Three lower bounds compared for a particle on the 3-sphere

(a) A particle on the unit 3-sphere has H = −∇² + V with V = 4 cos²θ (ħ²/2m = 1), where θ is the angle from a pole. E₀ is its lowest energy. Bound E₀ by a solvable potential, by a factorization and by Temple's inequality.
(b) As in (a), with V = 10 cos²θ.

Bounds are rounded outwards (lower ones down, upper ones up), and energy variances are rounded up. Gaps, percentages and ratios of misses come from the rounded numbers as printed.

(a) The ground state has no node, so work among functions of θ alone. Here ∇²ψ = ψ″ + 2ψ′ cot θ, with weight sin²θ. With c = cos θ ∈ [−1, 1], V = 4c².

Without V, level n is n(n + 2). Since
  V = 4c² ≥ 0
min–max gives E₀ ≥ 0.

For real W(θ), integrating ‖ψ′ + Wψ‖² by parts gives H = A†A + U, with A = d/dθ + W and U = V + div W − W², where div W = W′ + 2W cot θ. As A†A ≥ 0, E₀ ≥ inf U, and a number lies under U if the difference can be written with no negative term. With W = ac sin θ, U = a²c⁴ + (−a² + 4a + 4)c² − a, and inf U is largest near a = −0.878. For W = −(7c/8) sin θ,
  div W = 7/8 − 7c²/2 and W² = 49c²/64 − 49c⁴/64
  U = 49c⁴/64 − 17c²/64 + 7/8
  U − 17/20 = 49c⁴/64 − 17c²/64 + 1/40 = (49/64)(c² − 17/98)² + 123/62720 ≥ 0
so E₀ ≥ 17/20 = 0.85.

Let E₁ be the next level in this sector. Without V, level n is n(n + 2). Since
  V = 4c² ≥ 0
min–max gives E₁ ≥ 3. If E₁ ≥ ρ, then (H − E₀)(H − ρ) ≥ 0, so a state of mean energy η < ρ and variance σ² gives Temple's bounds η − σ²/(ρ − η) ≤ E₀ ≤ η.

For ψ = 1 − 2c²/5, (H − 1)ψ = −8c⁴/5 + 6c²/5 − 1/5. Averaging over the normalized measure, ⟨cⁿ⁺²⟩/⟨cⁿ⟩ = (n + 1)/(n + 4) and odd moments vanish, so ⟨c²⟩ = 1/4, ⟨c⁴⟩ = 1/8, ⟨c⁶⟩ = 5/64 and ⟨c⁸⟩ = 7/128. Then
  ‖ψ‖² = ⟨4c⁴/25 − 4c²/5 + 1⟩ = 1/50 − 1/5 + 1 = 41/50
  (ψ, (H − 1)ψ) = ⟨16c⁶/25 − 52c⁴/25 + 32c²/25 − 1/5⟩ = 1/20 − 13/50 + 8/25 − 1/5 = −9/100
  ‖(H − 1)ψ‖² = ⟨64c⁸/25 − 96c⁶/25 + 52c⁴/25 − 12c²/25 + 1/25⟩ = 7/50 − 3/10 + 13/50 − 3/25 + 1/25 = 1/50
so η = 1 + (−9/100)/(41/50) = 73/82 and σ² = (1/50)/(41/50) − (9/82)² = 83/6724. Thus E₀ ≥ 73/82 − (83/6724)/(3 − 73/82) = 153/173 > 0.88439.

So 0.88439 ≤ E₀ ≤ 0.89025, a gap of 0.66% of the zero-point energy. Numerically (uncertified) E₀ ≈ 0.889751. On the same scale the lower bounds 0.00000, 0.85000 and 0.88439 miss it by 100%, 4.5% and 0.60%, and the upper by 0.056%. Here Temple's inequality comes 0.039751/0.005361 ≈ 7.4 times closer than the factorization.

(b) With c = cos θ ∈ [−1, 1], V = 10c².

Without V, level n is n(n + 2). Since
  V = 10c² ≥ 0
min–max gives E₀ ≥ 0.

With W = ac sin θ, U = a²c⁴ + (−a² + 4a + 10)c² − a, and inf U is largest near a = −1.87. For W = −(9c/5) sin θ,
  div W = 9/5 − 36c²/5 and W² = 81c²/25 − 81c⁴/25
  U = 81c⁴/25 − 11c²/25 + 9/5
  U − 89/50 = 81c⁴/25 − 11c²/25 + 1/50 = (121/50)(c² − 1/11)² + 41c⁴/50 ≥ 0
so E₀ ≥ 89/50 = 1.78.

Without V, level n is n(n + 2). Since
  V = 10c² ≥ 0
min–max gives E₁ ≥ 3.

For ψ = 1 − 14c²/15 + 4c⁴/15, (H − 2)ψ = 8c⁶/3 − 52c⁴/15 + 6c²/5 − 2/15. Averaging over the normalized measure, ⟨cⁿ⁺²⟩/⟨cⁿ⟩ = (n + 1)/(n + 4) and odd moments vanish, so ⟨c²⟩ = 1/4, ⟨c⁴⟩ = 1/8, ⟨c⁶⟩ = 5/64, ⟨c⁸⟩ = 7/128, ⟨c¹⁰⟩ = 21/512 and ⟨c¹²⟩ = 33/1024. Then
  ‖ψ‖² = ⟨16c⁸/225 − 112c⁶/225 + 316c⁴/225 − 28c²/15 + 1⟩ = 7/1800 − 7/180 + 79/450 − 7/15 + 1 = 1213/1800
  (ψ, (H − 2)ψ) = ⟨32c¹⁰/45 − 256c⁸/75 + 56c⁶/9 − 208c⁴/45 + 298c²/225 − 2/15⟩ = 7/240 − 14/75 + 35/72 − 26/45 + 149/450 − 2/15 = −37/720
  ‖(H − 2)ψ‖² = ⟨64c¹²/9 − 832c¹⁰/45 + 4144c⁸/225 − 2032c⁶/225 + 532c⁴/225 − 8c²/25 + 4/225⟩ = 11/48 − 91/120 + 1813/1800 − 127/180 + 133/450 − 2/25 + 4/225 = 7/1200
so η = 2 + (−37/720)/(1213/1800) = 4667/2426 and σ² = (7/1200)/(1213/1800) − (185/2426)² < 0.00285. Thus E₀ ≥ 4667/2426 − 0.00285/(3 − 4667/2426) > 1.921094.

So 1.921094 ≤ E₀ ≤ 1.923743, a gap of 0.14% of the zero-point energy. Numerically (uncertified) E₀ ≈ 1.9236685. On the same scale the lower bounds 0.000000, 1.780000 and 1.921094 miss it by 100%, 7.5% and 0.13%, and the upper by 0.0039%. Here Temple's inequality comes 0.1436685/0.0025745 ≈ 56 times closer than the factorization.